The best order of 5 unequal line charges in a linear harmonic trap

5 classical particles move on the x axis: 3 of kind A (charge q = 1, trap energy 1.5x²) and 2 of kind B (charge q = 2, trap energy 0.5x²). A pair at distance r adds −qq′ ln r. Find the order in the ground state, and enclose its energy E₀.

Bounds, including the cost of other orders, are rounded outwards (lower ones down, upper ones up), and the closest rival's energy down and its slack up. Percentages come from the printed bounds.

Clusters first. Write each trap energy as kx²/2. The k total 11, so Lagrange's identity bounds the trap energy below by Σ_pairs kk′r²/22, and each pair can be minimized alone.
pair | number | energy | best r | minimum
AA | 3 | (9/22)r² − ln r | 1.106 | 0.3997
AB | 6 | (3/22)r² − 2 ln r | 2.708 | −0.9924
BB | 1 | (1/22)r² − 4 ln r | 6.633 | −5.5684
So E₀ ≥ −10.33. The sum of a triple's three such pair energies has the minimum (certified as below) AAA 1.546 (×1), AAB −1.441 (×6), BAB −7.472 (×3). Each pair lies in 3 triples, and dividing the total by 3 gives E₀ ≥ −9.84. The 5 clusters of 4, divided by 3, give −9.55.

In a fixed order each pair energy is convex in x′ − x, so it lies above its tangent at trial positions, a constant force qq′/r. The particles then decouple. With G the net force on one from the others, minimizing kx²/2 − Gx gives E ≥ E_trial − Σ (kx − G)²/(2k) for that whole order. Take BAAAB at −2.9, −0.7, 0, 0.7, 2.9. For each later particle, a row gives the distance, the pair energy and the force on that particle.
B₁ | 2.2, −1.5769, 0.9091 | 2.9, −2.1294, 0.6897 | 3.6, −2.5619, 0.5556 | 5.8, −7.0314, 0.6897
A₂ | 0.7, 0.3567, 1.4286 | 1.4, −0.3365, 0.7143 | 3.6, −2.5619, 0.5556
A₃ | 0.7, 0.3567, 1.4286 | 2.9, −2.1294, 0.6897
A₄ | 2.2, −1.5769, 0.9091
particle | G | kx | slack
B₁ | −2.8441 | −2.9 | 0.0016
A₂ | −1.7894 | −2.1 | 0.016
A₃ | 0 | 0 | 0
A₄ | 1.7894 | 2.1 | 0.016
B₅ | 2.8441 | 2.9 | 0.0016
The rows' pair energies sum to −13.2996 − 2.5417 − 1.7727 − 1.5769, and the trap adds 9.8800. The minimum for BAAAB is therefore in [−9.347, −9.310].

trial for BAAAB | lower | upper | gap/(Σ_pairs qq′)
equal spacing 1.4 from −2.8, matched to the equilibrium | −12.0 | −6.0 | 32%
equilibrium rounded to 0.1 | −9.347 | −9.310 | 0.19%
equilibrium rounded to 0.01 | −9.32762 | −9.32735 | 0.0014%
equilibrium rounded to 0.001 | −9.3274652 | −9.3274622 | 1.6×10⁻⁵%
Here Σ_pairs qq′ = 19. Measured from the final upper bound, the cluster bounds leave 5.3%, 2.7% and 1.2%.

The closest rival, AAABB, taken at −1.2, −0.5, 0.1, 1.4, 3.5, has the unbalanced forces 0.207, −0.291, 0.009, 0.056, −0.081, so it can't go below its energy less its slack, −4.743 − 0.027 = −4.77. Certifying all 6 orders (up to reflection) at their equilibria, in interval arithmetic, took under 0.01 s.
rank | order | spacings | E, at least
1 | BAAAB | 2.21, 0.65, 0.65, 2.21 | −9.3274635
2 | AAABB | 0.65, 0.62, 1.31, 2.06 | −4.76
3 | ABAAB | 0.63, 1.04, 0.65, 2.26 | −3.91
4 | AABAB | 0.62, 0.79, 0.80, 2.26 | −2.85
5 | ABABA | 0.59, 1.08, 1.08, 0.59 | 1.97
6 | AABBA | 0.60, 0.75, 1.29, 0.55 | 3.44
The first equilibrium's energy is at most −9.3274634. So −9.3274635 ≤ E₀ ≤ −9.3274634, and the ground state is BAAAB. Any inequivalent order costs at least 4.5 more, about 24% of Σ_pairs qq′.